Anharmonic zero-point energy of singlet HSiBr

In dimensionless normal coordinates q ∈ ℝ³, without rotational and Coriolis terms, model singlet HSiBr by H = Σωᵢ(pᵢ² + qᵢ²)/2 + V₃ + V₄ + 0.6Σqᵢ⁶, with pᵢ = −i∂ᵢ. In cm⁻¹, ω₁ = 2016 (Si–H stretch), ω₂ = 772 (bend) and ω₃ = 393 (Si–Br stretch), and

V₃ = −207q₁³ − 24q₁²q₂ + 155q₁q₂² − 22q₂³ − 25q₂²q₃ − 18q₃³,
V₄ = 27q₁⁴ − 80q₁²q₂² − 0.38q₁²q₃² + 7.8q₂⁴ + 2.1q₂²q₃² + 1.2q₃⁴.

These are the leading terms, rounded, of a fit to B3LYP/def2-TZVPP gradients, and the sextic wall is added by hand. Bound the lowest eigenvalue E. All claims are about this model, not about experiment.

Bounds, including any figure marked "at least", are rounded outwards (lower ones down, upper ones up), and the threshold for t is rounded up. Widths and percentages come from the printed numbers.

The wall is needed. Without it, the potential along q = t(1, 1, 0) is 1394t² − 98t³ − 45.2t⁴, negative beyond t = 4.58, so a wave packet moved out there has arbitrarily low energy.

The harmonic ground state has energy 1590.5, plus ¾(27 + 7.8 + 1.2) + ¼(−80 − 0.38 + 2.1) = 7.43 from V₄ and 3.375 from the wall. So E ≤ 1601.305. At second order, V₃'s mean slopes lower this by 233²/4032 + 45²/1544 + 39.5²/786 = 16.76, and its three-quantum states by 7.47 (5.31 from q₁³). The result, 1577.08, is no bound.

For polynomials Wᵢ(q), ‖(∂ᵢ + Wᵢ)ψ‖² ≥ 0 says that pᵢ² ≥ ∂ᵢWᵢ − Wᵢ². So E ≥ L if the potential plus Σωᵢ(∂ᵢWᵢ − Wᵢ²)/2 − L is a sum of squares. A semidefinite program finds W and a Gram matrix of size 20, which are then made exact and checked. The slack is the distance from L to the best upper bound, 1578.05, relative to the 23.3 by which the harmonic state lies above that.

terms in Wᵢ | coefficients | L | slack | time
linear | 12 | 1020.1 | 2390% | 90 ms
linear, and qᵢ², qᵢ³ | 18 | 1440.5 | 590% | 80 ms
any quadratic (without qᵢ³) | 30 | 1293.9 | 1220% | 100 ms
cubic in qᵢ and one other mode | 48 | 1574.8 | 14% | 100 ms
any cubic | 60 | 1575.0 | 13% | 200 ms

Ritz's method gives E ≤ 1584.96 with up to 2 quanta (10 states), 1578.13 with up to 4 quanta (35 states), 1578.06 with up to 6 quanta (84 states) and 1578.05 with up to 14 quanta (680 states).

The last certificate's largest terms are

W₁ ≈ 0.995q₁ − 0.101q₁² − 0.083 + 0.037q₂² − 0.021q₁q₂²
W₂ ≈ 0.994q₂ + 0.1q₁q₂ − 0.047q₁²q₂ − 0.041 − 0.028q₂²
W₃ ≈ 1.004q₃ − 0.069 − 0.044q₃² − 0.014q₂² + 0.007q₃³

To first order, −207q₁³ calls for 3·(−207)/6048 = −0.10 as the coefficient of q₁² in W₁; the optimum has −0.10. The dual program is a relaxation: it minimizes the energy over moments of q that obey just these inequalities. The next table gives the fall in L when one Wᵢ alone is kept linear, and uncertified moments for linear W / cubic W / the best Ritz state.

mode | loss | ⟨q⟩ | ⟨q²⟩ | ⟨q⁴⟩
1 (2016) | 270 | 0.007 / 0.116 / 0.113 | 0.780 / 0.534 / 0.529 | 15.47 / 0.78 / 0.86
2 (772) | 15 | 0.157 / 0.061 / 0.060 | 1.031 / 0.512 / 0.510 | 23.43 / 0.80 / 0.78
3 (393) | 9.7 | 0.090 / 0.098 / 0.095 | 0.573 / 0.508 / 0.503 | 1.81 / 0.77 / 0.76

Of the first row's slack, the second row (one-mode terms) removes 75%, and the fourth (those and pairs of modes) 99.42%. For this model of singlet HSiBr, 1575.0 ≤ E ≤ 1578.05, a width of 0.19% of E. The harmonic value 1590.5 is too high by at least 12, and the second-order one is not excluded. With the wall raised from 0.6, the same methods give [1579.9, 1585.3] (width 5.4) at 1.8 and [1594, 1607] (width 13) at 6.

Gaps and ratios use the printed bounds unless stated. Intermediate decimals and uncertified values are each rounded from full precision, but the second-order result uses the printed terms. The final lower bound is the row 'any cubic', and needs its whole certificate, not just the terms printed.